Two-mode Rabi model with a Kerr term: bounds on ⟨a†²a²⟩

A doublet (σz = ±1, σ₊ = σ₋† = |↑⟩⟨↓|) couples to untruncated oscillators a and b. In units of a's quantum,
H = a†a + 0.75b†b + 0.5σz + 0.2a†²a² + 0.25(ab + a†b†)(σ₊ + σ₋).
Enclose ⟨a†²a²⟩ in the lowest of the states that H connects to |0,0,↓⟩ (no quanta in a, none in b).

Bounds are rounded outwards (lower ones down, upper ones up), and pivots are rounded down. Widths come from the printed numbers.

abσ₊ annihilates |0,0,↓⟩, and a†b†σ₊ and a†b†σ₋ alternately generate |0,0,↓⟩, |1,1,↑⟩, |2,2,↓⟩, |3,3,↑⟩, |4,4,↓⟩, …. In this chain d(n) = ⟨n|H|n⟩ and β(n) = ⟨n−1|H|n⟩², counting sites from 0.
|2j,2j,↓⟩: d(2j) = 2j + 0.75(2j) − 0.5 + 0.2(2j)(2j−1) = 0.8j² + 3.1j − 0.5, β(2j) = 0.0625(2j)².
|2j+1,2j+1,↑⟩: d(2j+1) = (2j+1) + 0.75(2j+1) + 0.5 + 0.2(2j+1)(2j) = 0.8j² + 3.9j + 2.25, β(2j+1) = 0.0625(2j+1)².
Thus d = −0.5, 2.25, 3.4, 6.95, 8.9, 13.25, 16, 21.15, … and β = 0, 0.0625, 0.25, 0.5625, 1, 1.5625, 2.25, 3.0625, ….

The lowest state is a trial state for H + εa†²a², whose lowest level therefore obeys E(ε) ≤ E(0) + ε⟨a†²a²⟩. So E(0) is needed from above, and E(±ε) from below. The state ψ = (100, −9, 1) has Σψ² = 10082 and Σdψ² = −5000 + 182.25 + 3.4 = −4814.35, and the links subtract 2(900√0.0625 + 9√0.25) ≥ 459, so ⟨H⟩ ≤ (−4814.35 − 459)/10082 ≤ −0.523. Its own value of a†²a², (2)/10082 ≈ 1.98e-4, is no bound.

For ε = 0.05, d(2j) = j² + 3j − 0.5 and d(2j+1) = j² + 4j + 2.25. For any weight q > 0, a link can lower the energy by at most qψ(n)² + (β/q)ψ(n−1)², by a completed square. So H ≥ diag R, with R(n) = d(n) − q(n) − β(n+1)/q(n+1) and q(0) = 0. The weights q(2j) = 1.25(2j) and q(2j+1) = 1.25(2j+1) give
R(2j) = j² + 3j − 0.5 − 1.25(2j) − 0.05(2j+1) = j² + 0.4j − 0.55,
R(2j+1) = j² + 4j + 2.25 − 1.25(2j+1) − 0.05(2j+2) = j² + 1.4j + 0.9.
Beyond site 3, R(n) ≥ R(4) = 4.25 ≥ x = −0.5232, so there the pivots of H − x, eliminated inwards by p(n) = d(n) − x − β(n+1)/p(n+1), are at least q(n). From q(4) = 5, rounding down:
p(3): 7.7732 − 1/5 → 7.5732
p(2): 4.0232 − 0.5625/7.5732 → 3.9489
p(1): 2.7732 − 0.25/3.9489 → 2.7098
p(0): 0.0232 − 0.0625/2.7098 → 0.0001
All are positive, so E(0.05) ≥ −0.5232.

For ε = −0.05, d(2j) = 0.6j² + 3.2j − 0.5 and d(2j+1) = 0.6j² + 3.8j + 2.25. The same q gives R(2j) = 0.6j² + 0.6j − 0.55 and R(2j+1) = 0.6j² + 1.2j + 0.9. Beyond site 3, R(n) ≥ R(4) = 3.05 ≥ x = −0.5232, and from q(4) = 5:
p(3): 7.1732 − 1/5 → 6.9732
p(2): 3.8232 − 0.5625/6.9732 → 3.7425
p(1): 2.7732 − 0.25/3.7425 → 2.7063
p(0): 0.0232 − 0.0625/2.7063 → 0.0001
So E(−0.05) ≥ −0.5232.

Hence ⟨a†²a²⟩ ≥ (−0.5232 + 0.523)/0.05 = −0.004 (which is trivial) and ⟨a†²a²⟩ ≤ (−0.523 + 0.5232)/0.05 = 0.004. With more digits in the energies, and ⟨a†²a²⟩ ≈ 2.95e-4 as the scale:
last site kept | ε | lower | upper | width/⟨a†²a²⟩
1 | ±0.1 | −0.009 | 0.009 | 61
1 | ±0.01 | −0.09 | 0.09 | 610
1 | ±0.001 | −0.84 | 0.84 | 5695
3 | ±0.1 | 0.000275 | 0.000316 | 0.14
3 | ±0.01 | 0.000263 | 0.000327 | 0.22
3 | ±0.001 | −0.00001 | 0.00060 | 2.1
5 | ±0.1 | 0.000278 | 0.000313 | 0.12
5 | ±0.01 | 0.0002928 | 0.0002963 | 0.012
5 | ±0.001 | 0.00029430 | 0.00029490 | 0.0020

The curvature −E″(0) ≈ 3.4e-4 adds about 3.4e-4|ε| to the width at small ε, while errors in the energies are divided by |ε|. From the row with last site 5 and ε = ±0.001, 0.00029430 ≤ ⟨a†²a²⟩ ≤ 0.00029490.